Spin conditions in density-matrix bounds: CoN, (12e, 9o)

The bond length is set to 1.54 Å. H is the Coulomb Hamiltonian of 12 electrons in the 9 natural orbitals of a CASSCF/cc-pVDZ solution, averaged equally over ³B₂ and ⁵A₁, with 11 inner orbitals (7 a₁, 2 b₁, 2 b₂) kept full. This finite model is defined by its integrals in double precision, and its lower bounds say nothing about the continuum.

Orbitals (C2v labels; main atomic weights):
1 (a₁): Co 3dδ
2 (b₁): π; Co 3d 56%, N 2p 43%
3 (a₁): σ; Co 3d 49%, N 2p 46%
4 (b₂): π; Co 3d 60%, N 2p 39%
5 (a₁): σ; Co 4s 56%, Co 3d 23%
6 (b₁): π*; N 2p 53%, Co 3d 43%
7 (a₂): Co 3dδ
8 (b₂): π*; N 2p 58%, Co 3d 39%
9 (a₁): σ*; N 2p 37%, Co 4s 34%

The determinant Φ with occupations |222221100⟩ and unpaired spins up lies at −1435.5020 hartree. E is H's lowest triplet eigenvalue, in millihartree (mEh) from there, and −E will be called the correlation energy. How much does each way of imposing the spin tighten the lower bound, and can the bounds order the triplet and the quintet of this H?

Energy bounds are rounded outwards (lower ones down, upper ones up). The gaps and percentages that follow come from the printed numbers.

⟨H⟩ is linear in the one- and two-electron density matrices (the moments), so its minimum under conditions that every state obeys is a lower bound, here certified in interval arithmetic. The minimizing moments are called the optimum. With annihilators a, occupations n = a†a and their total N, ⟨B†B⟩ ≥ 0 for any linear combination B of monomials aa (D), a†a† (Q) or a†a (G). For aaa (T1) or a†aa (T2), the three-electron terms cancel in ⟨B†B + BB†⟩ ≥ 0. T2′ is ⟨B†B + CC†⟩ ≥ 0, where C is of type a†aa and B adds single annihilators to it.

Full CI (858 ³B₂ functions) gives a state Ψ with the leading weights |222221100⟩ 0.685, |222021120⟩ 0.054, |222121110⟩ 0.032, |212122110⟩ 0.029, |222201102⟩ 0.029, |221121111⟩ 0.022 and occupations 1.973, 1.896, 1.889, 1.737, 1.867, 1.058, 1.047, 0.315, 0.219. Another triplet lies only about 2.1 mEh higher, so an optimum may resemble a mixture of states more than Ψ. Ψ proves E ≤ −271.95 and is numerically exact, so a lower bound's gap to that is its own slack. The lowest singlet (¹A₁, led by |222220200⟩ 0.598, |122221110⟩ 0.047) is at most −271.5, the lowest quintet (⁵A₁, led by |222211110⟩ 0.768, |222201111⟩ 0.045) is at most −276.96 and the lowest septet (⁷A₁, led by |122211111⟩ 0.701, |112212111⟩ 0.068) is at most −164.2.

With only ⟨X(N − 12)⟩ = 0, for X = 1 or a†a, every spin is admitted. ⟨X(S_z − 1)⟩ = 0 admits every S ≥ 1. ⟨S²⟩ = 2 on spin-averaged moments admits mixtures, such as 2/3 singlet and 1/3 quintet (2/3×0 + 1/3×6 = 2). Those trial states give 2/3×(−271.5) + 1/3×(−276.96) ≈ −273.3, which is close to E. One can also fix ⟨S²⟩ together with any S_z of the triplet. In the top component, S_z = 1, which is Ψ's and has 7 ↑ and 5 ↓ electrons, ⟨S₋S₊⟩ = 2 − 1×2 = 0, so ⟨XS₊⟩ = 0 as well.

Lower bounds on E, with gaps over the correlation energy (– was not run):
imposed | moments | DQG | DQG+T1 | DQG+T1+T2′ | seconds | ⟨S²⟩ at DQG
no spin | 498 | −351.0 (29%) | −341.9 (26%) | −303.6 (12%) | 0.2/0.4/2.9 | 3.23
S², averaged | 498 | −348.3 (28%) | −340.8 (25%) | −300.6 (11%) | 0.1/0.3/3.0 | 2.00
S_z = 1 alone | 1,279 | −338.1 (24%) | −327.7 (21%) | – | 1.1/1.9 | 3.94
S², S_z = 0 | 1,279 | −348.0 (28%) | −340.3 (25%) | – | 1.0/1.9 | 2.00
S², S_z = 1, S₊ | 1,279 | −327.1 (20%) | −317.8 (17%) | −286.48 (5.3%) | 1.0/2.1/15 | 2.00

The top component closes 28% of the averaged DQG gap.

With S_z = 1 alone, the DQG optimum breaks ⟨XS₊⟩ = 0 for X = a†₈↓a₈↑.
term of XS₊ | Ψ | that optimum
a†₁↑a†₈↓a₈↑a₁↓ | −0.003 | 0.007
a†₂↑a†₈↓a₈↑a₂↓ | 0.006 | 0.012
a†₃↑a†₈↓a₈↑a₃↓ | 0.003 | 0.018
a†₄↑a†₈↓a₈↑a₄↓ | −0.017 | −0.001
a†₅↑a†₈↓a₈↑a₅↓ | −0.001 | 0.100
a†₆↑a†₈↓a₈↑a₆↓ | −0.002 | 0.129
a†₇↑a†₈↓a₈↑a₇↓ | −0.014 | 0.089
n₈↓ − n₈↑n₈↓ | 0.034 | 0.153
a†₈↓a†₉↑a₉↓a₈↑ | −0.006 | −0.005
sum | 0.000 | 0.502

Even in the top component, the DQG optimum violates T1, for example on orbitals 3, 5 [σ] and 9 [σ*]. For B = a₉↓a₅↓a₃↓ (braces are anticommutators), {B†, B} = n₃↓n₅↓n₉↓ + (1−n₃↓)(1−n₅↓)(1−n₉↓) = 1 − n₃↓ − n₅↓ − n₉↓ + n₃↓n₅↓ + n₃↓n₉↓ + n₅↓n₉↓ has the mean 0.004 in Ψ, but −0.030 in that optimum. Alone, this inequality gives E ≥ −326.7, closing 0.7% of the gap.

There too, the DQG optimum violates T2, for example on orbitals 3 [σ], 7 [Co 3dδ] and 9 [σ*]. For B = a†₇↓a₉↑a₃↑, {B†, B} = n₃↑(1−n₇↓)n₉↑ + (1−n₃↑)n₇↓(1−n₉↑) = n₇↓ − n₃↑n₇↓ + n₃↑n₉↑ − n₇↓n₉↑ has the mean 0.059 in Ψ, but −0.025 in that optimum. Alone, this inequality gains next to nothing.

With averaged moments, the DQG optimum violates T1, for example on orbitals 4 [π] and 8 [π*]. For B = a₈↓a₈↑a₄↑, {B†, B} = n₄↑n₈↑n₈↓ + (1−n₄↑)(1−n₈↑)(1−n₈↓) = 1 − n₄↑ − n₈↑ − n₈↓ + n₄↑n₈↑ + n₄↑n₈↓ + n₈↑n₈↓ has the mean 0.007 in the averaged Ψ, but −0.057 in that optimum.

The quintet is bounded with averaged moments and ⟨S²⟩ = 6. With the top component's bounds and the two trial energies, that encloses its height above the triplet.
conditions | quintet ≥ | at least | at most
DQG | −332.4 | −332.4 − (−271.95) = −60.45 | −276.96 − (−327.1) = 50.14
DQG+T1 | −326.5 | −326.5 − (−271.95) = −54.55 | −276.96 − (−317.8) = 40.84
DQG+T1+T2′ | −296.49 | −296.49 − (−271.95) = −24.54 | −276.96 − (−286.48) = 9.52
No rung decides the order.